A two-dimensional donor in a disc with a magnetic field and a flux line: hypervirial bounds

In effective atomic units, H = ½(−i∇ + A)² − 1/r acts in the 2D continuum region r < 5, with ψ = 0 at r = 5. The vector potential A_φ = 0.125r + 0.5/r describes a uniform field B = 0.25 and a line of 0.5 flux quanta at the centre. States go as e^(imφ). The wave function is regular at r = 0. Use moments of the density to locate E, the lowest level with m = 1, and its force on the wall at r = R = 5, meaning −∂E/∂R at fixed potential. Levels are counted within that sector.

Bounds, including intermediate ones, are rounded outwards (lower ones down, upper ones up), and the e at which the search starts is rounded down. Gaps come from the printed numbers.

Here ½(m/r + A_φ)² = 1.125/r² + 0.1875 + 0.0078125r², so the kinetic energy has angular momentum 3/2. With r = 5x and e = 50E, u = √r × (radial function) obeys −u″ + Qu = eu, where Q = 2/x² − 10/x + 75/8 + (625/64)x². Let ∫u² dx = 1 and w = u′(1)². For g(0) = 0, the commutator with g∂ + ∂g gives ⟨Dg⟩ = g(1)w, where Dg = ½g‴ + 2(e − Q)g′ − Q′g. So
  g = x: w = 2e + 10⟨1/x⟩ − 75/4 − (625/16)⟨x²⟩
  g = x²: w = 4e⟨x⟩ − 4⟨1/x⟩ + 30 − (75/2)⟨x⟩ − (1875/32)⟨x³⟩
  g = x³: w = 6e⟨x²⟩ − 5 + 50⟨x⟩ − (225/4)⟨x²⟩ − (625/8)⟨x⁴⟩
  g = x⁴: w = 8e⟨x³⟩ + 70⟨x²⟩ − 75⟨x³⟩ − (3125/32)⟨x⁵⟩
  g = x⁵: w = 10e⟨x⁴⟩ + 14⟨x²⟩ + 90⟨x³⟩ − (375/4)⟨x⁴⟩ − (1875/16)⟨x⁶⟩
  g = x⁶: w = 12e⟨x⁵⟩ + 40⟨x³⟩ + 110⟨x⁴⟩ − (225/2)⟨x⁵⟩ − (4375/32)⟨x⁷⟩
  g = x⁷: w = 14e⟨x⁶⟩ + 81⟨x⁴⟩ + 130⟨x⁵⟩ − (525/4)⟨x⁶⟩ − (625/4)⟨x⁸⟩
  g = x⁸: w = 16e⟨x⁷⟩ + 140⟨x⁵⟩ + 150⟨x⁶⟩ − 150⟨x⁷⟩ − (5625/32)⟨x⁹⟩
If Dg > 0 inside and g(1) ≤ 0, the two sides have opposite signs, so no level has that e. Dg is linear in e, so checking two energies excludes all between. The windows below are placed knowing the levels, from local-energy bounds.

The terms 0.1875 + 0.0078125r² are at least 0.1875. Removing the wall at r = 5 lowers every level, to the Coulomb level n = 3/2 + 1/2 = 2, so E ≥ −1²/(2·2²) + 0.1875 = 0.06250. The search therefore starts at e = 3.

g = x + x² − 19x³ + 40x⁴ − 33x⁵ + 10x⁶ has g(1) = 0 and
  x·Dg = e(2x + 4x² − 114x³ + 320x⁴ − 330x⁵ + 120x⁶) + 6 + (425/4)x − (1975/2)x² + (53883/16)x³ − (180115/32)x⁴ + (45425/8)x⁵ − (20125/4)x⁶ + (61875/16)x⁷ − (21875/16)x⁸.
At e = 3 that is 6 + (449/4)x − (1951/2)x² + (48411/16)x³ − (149395/32)x⁴ + (37505/8)x⁵ − (18685/4)x⁶ + (61875/16)x⁷ − (21875/16)x⁸, which stays above 1.2 on 0 < x < 1, coming closest near x = 0.75.
At e = 7 that is 6 + (481/4)x − (1919/2)x² + (41115/16)x³ − (108435/32)x⁴ + (26945/8)x⁵ − (16765/4)x⁶ + (61875/16)x⁷ − (21875/16)x⁸, which stays above 0.26 on 0 < x < 1, coming closest near x = 0.56.
This excludes 3 ≤ e ≤ 7.

g = x + x² + 33x³ − 180x⁴ + 320x⁵ − 246x⁶ + 71x⁷ has g(1) = 0 and
  x·Dg = e(2x + 4x² + 198x³ − 1440x⁴ + 3200x⁵ − 2952x⁶ + 994x⁷) + 6 − (615/4)x + (3225/2)x² − (160245/16)x³ + (1036845/32)x⁴ − (431097/8)x⁵ + (435865/8)x⁶ − (187275/4)x⁷ + (538125/16)x⁸ − (44375/4)x⁹.
At e = 7 that is 6 − (559/4)x + (3281/2)x² − (138069/16)x³ + (714285/32)x⁴ − (251897/8)x⁵ + (270553/8)x⁶ − (159443/4)x⁷ + (538125/16)x⁸ − (44375/4)x⁹, which stays above 0.81 on 0 < x < 1, coming closest near x = 0.33.
At e = 10 that is 6 − (535/4)x + (3305/2)x² − (128565/16)x³ + (576045/32)x⁴ − (175097/8)x⁵ + (199705/8)x⁶ − (147515/4)x⁷ + (538125/16)x⁸ − (44375/4)x⁹, which stays above 0.13 on 0 < x < 1, coming closest near x = 0.44.
This excludes 7 ≤ e ≤ 10.

g = x + 2x² − 193x³ + 1053x⁴ − 2313x⁵ + 2501x⁶ − 1331x⁷ + 280x⁸ has g(1) = 0 and
  x·Dg = e(2x + 8x² − 1158x³ + 8424x⁴ − 23130x⁵ + 30012x⁶ − 18634x⁷ + 4480x⁸) + 2 + (4025/4)x − 9725x² + (834323/16)x³ − (2995555/16)x⁴ + (3193767/8)x⁵ − (16576785/32)x⁶ + (7803975/16)x⁷ − (12285875/32)x⁸ + (831875/4)x⁹ − (196875/4)x¹⁰.
At e = 22 that is 2 + (4201/4)x − 9549x² + (426707/16)x³ − (30307/16)x⁴ − (877113/8)x⁵ + (4551663/32)x⁶ + (1244807/16)x⁷ − (9131955/32)x⁸ + (831875/4)x⁹ − (196875/4)x¹⁰, which stays above 1.1 on 0 < x < 1, coming closest near x = 0.33.
At e = 29 that is 2 + (4257/4)x − 9493x² + (297011/16)x³ + (913181/16)x⁴ − (2172393/8)x⁵ + (11274351/32)x⁶ − (842201/16)x⁷ − (8128435/32)x⁸ + (831875/4)x⁹ − (196875/4)x¹⁰, which stays above 0.91 on 0 < x < 1, coming closest near x = 0.70.
This excludes 22 ≤ e ≤ 29.

Local-energy bounds show that the lowest level is the only one between e = 10 and 22, with the next Δ ≈ 35.5 higher. For each degree of g, linear programs extend chains of excluded windows inwards from those two values until the steps become small, each aimed part of the way to the known level and checked exactly. On what is left, any g with g(1) = 1 puts w between the extremes of Dg.
degree | new windows | e ≥ | e ≤ | gap/Δ | w ≥ | w ≤ | seconds
4 | 0 | 10 | 22 | 0.34 | 6 | 36 | 0.06
6 | 0 | 10 | 22 | 0.34 | 12 | 35 | 0.08
8 | 11 | 12.25 | 13.25 | 0.028 | 16.7 | 18.5 | 0.3
10 | 13 | 12.60 | 12.94 | 0.0096 | 17.31 | 17.87 | 0.4
12 | 13 | 12.684 | 12.702 | 5.1e-4 | 17.450 | 17.480 | 0.6
14 | 16 | 12.6871 | 12.6915 | 1.2e-4 | 17.4548 | 17.4622 | 0.8
16 | 7 | 12.6877 | 12.6891 | 3.9e-5 | 17.4559 | 17.4581 | 0.6
The best of these give 0.253754 ≤ E ≤ 0.253782, and the force w/(2R³) = w/250 lies between 0.0698236 and 0.0698324.

The eigenfunction has e ≈ 12.69, ⟨1/x⟩ ≈ 2.223, ⟨x⟩ ≈ 0.5143 and ⟨x²⟩ ≈ 0.2919 (uncertified), so the first relation reads w ≈ 25.38 + 22.23 − 18.75 − 11.40 ≈ 17.5.